A rational local energy for a quadratic-plus-quartic potential on the line

(a) A particle on the line has H = −d²/dx² + V with V = 9x⁴ + x²/4 (ħ²/2m = 1). E₀ is its lowest energy. Bound E₀ by Barta's inequality, with a polynomial factor in the positive function, and by a trial state.
(b) E₀ is its lowest energy among odd states. The rest is as in (a).

Bounds are rounded outwards (lower ones down, upper ones up). Gaps and percentages come from the rounded numbers as printed.

(a) The ground state has no node, so work among even states. By symmetry all formulas are written for x > 0.

If ψ > 0 and U = Hψ/ψ, the energy of any gψ is ∫ψ²(g′² + Ug²), so E₀ ≥ inf U.

Take ψ = φ = e^(−x²). Then
  ψ′/φ = −2x
  ψ″/φ = 4x² − 2
  U = 9x⁴ − 15x²/4 + 2
  U − 8/5 = 9x⁴ − 15x²/4 + 2/5 = 9(x² − 5/24)² + 3/320 ≥ 0
so E₀ ≥ 8/5 = 1.6.

Take ψ = (1 + 15x²/16)φ with φ = e^(−2x²). Then
  ψ′/φ = −15x³/4 − 17x/8
  ψ″/φ = 15x⁴ − 11x²/4 − 17/8
  U = (135x⁶/16 − 369x⁴/64 + 3x² + 17/8)/(1 + 15x²/16)
  (15x² + 16)(U − 17/8) = 135x⁶ − 369x⁴/4 + 129x²/8 = 135x²(x² − 41/120)² + 117x²/320 ≥ 0
so E₀ ≥ 17/8 = 2.125.

Take ψ = (1 + 47x²/30 + 13x⁴/15)φ with φ = e^(−161x²/60). Then
  ψ′/φ = −2093x⁵/450 − 4447x³/900 − 67x/30
  ψ″/φ = 336973x⁶/13500 + 88067x⁴/27000 − 1277x²/450 − 67/30
  U = (39x⁸/5 − 71849x⁶/6750 + 41377x⁴/6750 + 2779x²/900 + 67/30)/(1 + 47x²/30 + 13x⁴/15)
  (26x⁴ + 47x² + 30)(U − 111/50) = 234x⁸ − 71849x⁶/225 + 5678x⁴/45 − 878x²/75 + 2/5 = (x² − 5/8)²[234(x² − 1/16)² + 2179x²/900 + 137/1920] + x⁴/4 + 37x²/7200 + 463/30720 ≥ 0
so E₀ ≥ 111/50 = 2.22.

Upper bound. The mean energy of any trial state is at least E₀. The state ψ = e^(−ax²/2) has ⟨xⁿ⁺²⟩/⟨xⁿ⟩ = (n + 1)/(2a), and kinetic energy a/2. So ⟨H⟩ = a/2 + 27/(4a²) + 1/(8a), which has a minimum near a = 3.03, and a = 3 gives E₀ ≤ 3/2 + 3/4 + 1/24 = 55/24 < 2.292.

A more flexible state does better. Take ψ = (1 + 6x²/5)φ with φ = e^(−9x²/4), so that ψ′/φ = −27x³/5 − 21x/10. Averaging over the normalized φ², ⟨xⁿ⁺²⟩/⟨xⁿ⟩ = (n + 1)/9, so ⟨x²⟩ = 1/9, ⟨x⁴⟩ = 1/27, ⟨x⁶⟩ = 5/243 and ⟨x⁸⟩ = 35/2187. Then
  norm = ⟨36x⁴/25 + 12x²/5 + 1⟩ = 4/75 + 4/15 + 1 = 33/25
  kinetic = ⟨729x⁶/25 + 567x⁴/25 + 441x²/100⟩ = 3/5 + 21/25 + 49/100 = 193/100
  potential = ⟨324x⁸/25 + 549x⁶/25 + 48x⁴/5 + x²/4⟩ = 28/135 + 61/135 + 16/45 + 1/36 = 563/540
and E₀ ≤ (193/100 + 563/540)/(33/25) = 4013/1782 < 2.252.

So 2.220 ≤ E₀ ≤ 2.252, a gap of 1.4% of the zero-point energy. Numerically (uncertified) E₀ ≈ 2.2489. On the same scale the lower bounds 1.600, 2.125 and 2.220 miss it by 29%, 5.5% and 1.3%, and the upper bounds 2.292 and 2.252 by 1.9% and 0.14%.

(b) Writing ψ = xf(|x|) makes f a radial function in 3 dimensions, with ∇²f = f″ + 2f′/x and weight x². Below, x stands for |x|.

If f > 0 and U = Hf/f, the energy of any gf is ∫f²(g′² + Ug²) with the same weight, so E₀ ≥ inf U.

Take f = φ = e^(−3x²/2). Then
  f′/φ = −3x
  ∇²f/φ = 9x² − 9
  U = 9x⁴ − 35x²/4 + 9
  U − 41/6 = 9x⁴ − 35x²/4 + 13/6 = 9(x² − 35/72)² + 23/576 ≥ 0
so E₀ ≥ 41/6 > 6.833.

Take f = (1 + x²)φ with φ = e^(−23x²/10). Then
  f′/φ = −23x³/5 − 13x/5
  ∇²f/φ = 529x⁴/25 − 276x²/25 − 39/5
  U = (9x⁶ − 1191x⁴/100 + 1129x²/100 + 39/5)/(1 + x²)
  (x² + 1)(U − 38/5) = 9x⁶ − 1191x⁴/100 + 369x²/100 + 1/5 = 9x²(x² − 7/10)² + (69/100)(x² − 12/23)² + 7/575 ≥ 0
so E₀ ≥ 38/5 = 7.6.

Take f = (1 + 3x²/2 + 9x⁴/10)φ with φ = e^(−57x²/20). Then
  f′/φ = −513x⁵/100 − 99x³/20 − 27x/10
  ∇²f/φ = 29241x⁶/1000 − 1539x⁴/200 − 234x²/25 − 81/10
  U = (81x⁸/10 − 3879x⁶/250 + 1707x⁴/100 + 961x²/100 + 81/10)/(1 + 3x²/2 + 9x⁴/10)
  (9x⁴ + 15x² + 10)(U − 95/12) = 81x⁸ − 3879x⁶/25 + 1989x⁴/20 − 453x²/20 + 11/6 = 81(x⁴ − 431x²/450 + 3/20)² + 1057x⁴/1250 + 78x²/125 + 13/1200 ≥ 0
so E₀ ≥ 95/12 > 7.916.

Upper bound. The state f = e^(−ax²/2) has ⟨xⁿ⁺²⟩/⟨xⁿ⟩ = (n + 3)/(2a), and kinetic energy 3a/2. So ⟨H⟩ = 3a/2 + 135/(4a²) + 3/(8a), which has a minimum near a = 3.58, and a = 7/2 gives E₀ ≤ 21/4 + 135/49 + 3/28 = 795/98 < 8.113.

A more flexible state does better. Take f = (1 + 4x²/3)φ with φ = e^(−5x²/2), so that f′/φ = −20x³/3 − 7x/3. Averaging over the normalized φ², ⟨xⁿ⁺²⟩/⟨xⁿ⟩ = (n + 3)/10, so ⟨x²⟩ = 3/10, ⟨x⁴⟩ = 3/20, ⟨x⁶⟩ = 21/200 and ⟨x⁸⟩ = 189/2000. Then
  norm = ⟨16x⁴/9 + 8x²/3 + 1⟩ = 4/15 + 4/5 + 1 = 31/15
  kinetic = ⟨400x⁶/9 + 280x⁴/9 + 49x²/9⟩ = 14/3 + 14/3 + 49/30 = 329/30
  potential = ⟨16x⁸ + 220x⁶/9 + 29x⁴/3 + x²/4⟩ = 189/125 + 77/30 + 29/20 + 3/40 = 16811/3000
and E₀ ≤ (329/30 + 16811/3000)/(31/15) = 49711/6200 < 8.018.

So 7.916 ≤ E₀ ≤ 8.018, a gap of 1.3% of the height above the bottom of the well. Numerically (uncertified) E₀ ≈ 8.0116. On the same scale the lower bounds 6.833, 7.600 and 7.916 miss it by 15%, 5.1% and 1.2%, and the upper bounds 8.113 and 8.018 by 1.3% and 0.080%.